The transverse-field Ising model on a 10-site fragment of the face-centred cubic lattice, at Γ = 1.5

With Pauli matrices on 10 sites, H = C − Γ Σ Xᵢ and C = Σ J ZᵢZⱼ over 22 bonds:
J = 2 on 1–2, 1–3, 2–5, 3–7, 4–7, 5–8, 6–7, 6–9, 7–8, 7–10, 9–10
J = 1 on 1–5, 2–4, 3–8
J = −1 on 1–4, 3–4, 3–6, 4–5, 4–8, 6–10, 7–9, 8–10
Bound the lowest energy E₀.

Bounds are rounded outwards (lower ones down, upper ones up), and the values g(b) are rounded down before they are summed. Errors come from the printed bounds.

C is least, −23, in 2 configurations, such as {1,5,7,9} down, which frustrates 1–4, 1–5, 2–4, 3–8, 4–5. So −23 − 10×1.5 = −38 ≤ E₀ ≤ −23. Give each site half of its bonds' energy, of size at most ½Σ|J|. Xᵢ anticommutes with that, so E₀ ≥ −2×√(1.5² + 2.5²) − 4×√(1.5² + 3²) − 3×√(1.5² + 3.5²) − √(1.5² + 5.5²) ≥ −36.372. That ignores frustration. Sharing out only 0.45C, and bounding the rest by C's minimum, E₀ ≥ −0.55×23 − 2×√(1.5² + 1.125²) − 4×√(1.5² + 1.35²) − 3×√(1.5² + 1.575²) − √(1.5² + 2.475²) ≥ −33.892.

No off-diagonal element is positive, so E₀ ≥ min Hψ/ψ over configurations, for any ψ > 0 (Barta). Take ψ = r^(C/2) with r = 0.8. If flipping site i raises C by 2bᵢ, then Hψ/ψ = Σ g(bᵢ) with g(b) = −b/2 − 1.5×0.8ᵇ, which is at least −5.629 at b = 11, −4.702 at 9, −3.815 at 7, −3.394 at 6, −2.992 at 5, −2.615 at 4, −2.268 at 3, −1.96 at 2, −1.7 at 1, −1.5 at 0, −1.375 at −1, −1.344 at −2, −1.43 at −3, −1.663 at −4, −2.078 at −5, −2.723 at −6, −3.653 at −7, −6.676 at −9, −11.963 at −11. The worst configuration at 8 of the 22 values of C:
C | configurations | down spins of the worst | Hψ/ψ
−23 | 2 | {1,5,7,9} | g(11) + 2g(6) + 3g(5) + g(3) + 2g(2) + g(1) ≥ −29.281
−21 | 8 | {2,7,9} | g(11) + g(7) + 2g(6) + 2g(5) + 2g(1) + 2g(0) ≥ −28.616
−19 | 12 | {1,7,9} | g(11) + 2g(6) + 2g(5) + g(4) + g(3) + g(1) + g(−1) + g(−2) ≥ −27.703
−9 | 66 | {3,7,9} | g(7) + g(6) + g(5) + g(4) + 2g(3) + g(0) + g(−1) + g(−4) + g(−5) ≥ −23.968
−1 | 76 | {1,5,9} | 2g(3) + 4g(2) + 2g(1) + g(−3) + g(−11) ≥ −29.169
1 | 112 | {2,9} | g(5) + 2g(3) + 2g(2) + 2g(0) + 2g(−3) + g(−11) ≥ −29.271
5 | 112 | {1,2,5,9} | g(3) + 2g(2) + 2g(1) + g(−1) + 2g(−2) + g(−3) + g(−11) ≥ −27.044
19 | 4 | {4} | g(−1) + 2g(−2) + 2g(−3) + 3g(−5) + 2g(−6) ≥ −18.603
The other 14 values of C give at least −28.115, so Barta's bound is E₀ ≥ −29.281.

The eigenvector certifies −26.75783 ≤ E₀ ≤ −26.75782. It has mean X ≈ 0.48, and weight ≈ 0.32 on the 2 minima of C. Optimized Barta and Rayleigh bounds, with sizes counted after symmetry, and errors from that upper end relative to the 3.75782 that it gains below −23:
  log ψ ∝ C (1 parameter): −29.278 (67%) and −26.215 (14%)
  a weight per bond (14 parameters, 0.1 s): −27.376 (16%) and −26.609 (4.0%)
  + ZᵢZⱼ at distance 2 (23 parameters, 0.2 s): −27.116 (9.5%) and −26.678 (2.1%)
  + all ZᵢZⱼ (27 parameters, 0.1 s): −27.104 (9.2%) and −26.680 (2.1%)
  + any function of each bᵢ (52 parameters, 0.9 s): −26.814 (1.5%) and −26.7541 (0.099%)
Minimizing ⟨H⟩ subject only to ⟨O†O⟩ ≥ 0 needs no enumeration. It gives −27.690 (25%; 88 moments) with O spanned by 1 and single Paulis, −27.576 (22%; 255 moments, 0.1 s) with bond ZZ too and −26.775 (0.46%; 1910 moments, 6 s) with all bond strings.

The two simple lower bounds at other fields, each retuned, with wC shared out among the sites and the rest bounded by C's minimum:
Γ | w | anticommutation ≥ | r | Barta ≥ | E₀ ≤
0.25 | 0.05 | −24.87 | 0.67 | −23.62 | −23.10
1 | 0.3 | −30.27 | 0.767 | −26.66 | −24.67
3 | 0.85 | −44.79 | 0.8636 | −39.41 | −36.14
10 | 1 | −105.58 | 0.9508 | −103.42 | −101.47